Weighted clusters for the spin-1/2 Heisenberg model on the triangle-decorated honeycomb lattice, J = (1, 1)

Spins 1/2 sit on the infinite honeycomb lattice with an extra site joined to both ends of every bond. Its 2D cell has five sites (A1, A2, B1 to B3), and A2(−1,0) is A2 shifted by (−1,0) cells. Each cell's nine bonds form two symmetry classes:
class 1, J₁ = 1: A1–A2, A1–A2(−1,0), A1–A2(0,−1) (original bonds, making a connected net)
class 2, J₂ = 1: A1–B1(0,−1), A1–B2, A1–B3(−1,0), A2–B1, A2–B2, A2–B3 (making a connected net)
H = Σ J Sᵢ·Sⱼ counts each bond once, with ħ = 1. Bound the ground-state energy per site, e.

Bounds are rounded outwards (lower ones down, upper ones up), and a tiny safety margin can shift even round values. Unless stated otherwise, gaps and percentages come from the printed numbers.

Let c₁, c₂ be the means of ⟨S·S⟩ over each class. Then e = 0.6 c₁ + 1.2 c₂. Adding angular momenta shows c₁ + 2c₂ ≥ −3/4 on a triangle (A1, A2, B2). Multiplying by 0.6 gives e ≥ −0.4500.

Any state bounds e from above. These repeat a unit along the given cell vectors, perhaps with commuting or disjoint gates on top, so that interval arithmetic can evaluate them on the infinite lattice.
optimized unit | repeated by | e ≤
five unentangled spins | (1,0) (0,1) | −0.225 + 10⁻⁶
five spins with 9 commuting gates exp(−iθSᶻSᶻ), one a bond, in local axes | (1,0) (0,1) | −0.3567
one 15-site cluster | (1,1) (1,−2) | −0.3839
one 15-site cluster joined by three 4-site gates | (1,1) (1,−2) | −0.3944

For Anderson's cluster bound, spread one cell's total couplings, 3 for c₁ and 6 for c₂, over the matching terms in a cluster, to make an operator W. Averaged over its symmetry copies, ⟨W⟩ = 5e in the ground state, so e ≥ λ/5 for its lowest eigenvalue λ. The weights can be tuned, and other terms added with weights that cancel over equivalent places, since neither changes that average. These are six of 44 clusters tried with tuned weights, each the best trade-off of bound and simplicity in its size range, except IV, picked as a weaker contrast:
I, B1 with its two neighbours: B1, A2, A1(0,1)
II, A1 with its six neighbours: A1, B2, B1(0,−1), B3(−1,0), A2, A2(−1,0), A2(0,−1)
III, B1 with its two neighbours and eight further sites: B1, A2, A1(0,1), B2, B3, B2(0,1), B3(−1,1), A1, A1(1,0), A2(0,1), A2(−1,1)
IV, a class-1 hexagon with six of its 18 neighbours: A1, A2, A1(1,0), A2(1,−1), A1(1,−1), A2(0,−1), B2, B3, B1(0,−1), B3(0,−1), B1(1,−1), B2(1,−1)
V, a class-2 bond with its five neighbours and six further sites: A1, B1(0,−1), A2(0,−1), B2, B3(−1,0), A2, A2(−1,0), B2(0,−1), B3(0,−1), A1(0,−1), A1(1,−1), B1, B1(−1,0)
VI, B1 with its two neighbours and twelve further sites: B1, A2, A1(0,1), B2, B3, B2(0,1), B3(−1,1), A1, A1(1,0), A2(0,1), A2(−1,1), B2(1,0), B3(−1,0), B3(0,1), B2(−1,1)

The table has certified lower bounds on e, with the number of free weights in brackets. The gap is from a row's best bound to the best trial state's energy, relative to that energy's magnitude, 0.3944.
cluster | sites | bonds by class | equal weights | tuned weights | added pair terms | added four-site terms | gap | seconds
I | 3 | 1+2 | −0.4501 | none free | none free | not run | 14% | <0.1
II | 7 | 3+6 | −0.4501 | −0.4148 (1) | none free | none free | 5.2% | <0.1
III | 11 | 5+10 | −0.4501 | −0.4094 (3) | −0.4074 (7) | −0.4054 (42) | 2.8% | 2
IV | 12 | 6+12 | −0.4501 | none free | none free | none free | 14% | 0.1
V | 13 | 5+12 | −0.4978 | −0.4092 (8) | −0.4072 (27) | not run | 3.2% | 4
VI | 15 | 5+14 | −0.5083 | −0.4092 (4) | −0.4071 (16) | not run | 3.2% | 18
On III, tuned weights close 73% of the gap from −0.4501, added pair terms 3.6% and added four-site terms 3.6%. The 11 sites of III beat the 12 of IV by 0.0447.

Number the sites of III from 1 to 11. Each row's terms share its weight evenly.
for | terms | equal weight | mean in a ground state of that W | tuned weight
c₁ | 2–3 | 0.6 | −0.083 | 1
c₁ | 2–8, 2–9, 3–10, 3–11 | 2.4 | −0.083 | 2
c₂ | 1–2, 1–3 | 1.2 | −0.333 | 2.16
c₂ | 2–4, 2–5, 3–6, 3–7 | 2.4 | −0.083 | 2.76
c₂ | 4–8, 5–9, 6–10, 7–11 | 2.4 | −0.583 | 1.08
Equal weights let c₂ be −0.583 on 4–8 but −0.083 on the equivalent 2–4. Tuning gives these two terms the weights 0.27 and 0.69, and both means become −0.340 in a mixture of the tuned W's lowest states. For total Sᶻ = 1/2, 3/2, 5/2, 7/2, 9/2, W's lowest levels are −2.0467, −2.0462, −2.0411, −2.0293, −0.6224, and no other sector goes below the least of them. With these rounded weights, interval Cholesky factorization proves W ≥ −2.0467, so e ≥ −0.4094.

That optimum still tells apart operators that the lattice makes equivalent. Added terms equalize the sets (a) and (b) in turn, each the best of up to four tried, using three of the four further free weights.
set | added terms | mean just before its turn | weight
(a) | S·S on 1–8, 1–9, 1–10, 1–11 | −0.066 | −0.13
(a) | S·S on 2–6, 2–7, 3–4, 3–5 | −0.038 | 0.27
(a) | S·S on 4–9, 5–8, 6–11, 7–10 | −0.162 | −0.14
(b) | S·S on 2–10, 2–11, 3–8, 3–9 | 0.036 | 0.04
(b) | S·S on 8–9, 10–11 | −0.091 | −0.04
The five earlier weights are now 1.13, 1.87, 2.01, 2.81, 1.18. With this rounding, W ≥ −2.0372, so e ≥ −0.4075, a gain of 0.0019. With unrounded weights, the two steps bring 68% and 32% of the gain. The table's −0.4074 comes from a separate certificate, with all seven free weights tuned to seven decimals.

The best lower bound is the table's entry for III with added four-site terms, whose certificate isn't printed. So −0.4054 ≤ e ≤ −0.3944, which is 0.1694 to 0.1804 below the unentangled state's −0.225. Diagonalizing 20 sites with periods (2,−2) (1,1) gives an uncertified −0.4013.
uncertified mean | optimum of cluster III | best trial state | difference × coefficient in e
c₁ | −0.0095 | 0.0457 | 0.0331
c₂ | −0.3331 | −0.3516 | −0.0222
The last column adds up to 0.0109, which differs from cluster III's gap of 0.0110 owing to rounding.

Retuning cluster V, without added terms, at other values of J₂ gives these bounds, beside its uncertified means:
J₂ | e ≥ | c₁ | c₂
0.25 | −0.2562 | −0.41 | −0.04
0.5 | −0.2772 | −0.36 | −0.10
0.75 | −0.3211 | −0.25 | −0.19
1.25 | −0.5170 | 0.07 | −0.37
1.5 | −0.6312 | 0.10 | −0.39
2 | −0.8650 | 0.13 | −0.39
Used as a trial state at another J₂, the original ground state has energy e + (1.2 c₂)(J₂ − 1), which can't be below that row's bound. Since e ≤ −0.3944, J₂ = 2 gives c₂ ≥ (−0.8650 + 0.3944)/1.2 ≥ −0.393 and J₂ = 0.75 gives c₂ ≤ (−0.3211 + 0.3944)/(−0.3) ≤ −0.244.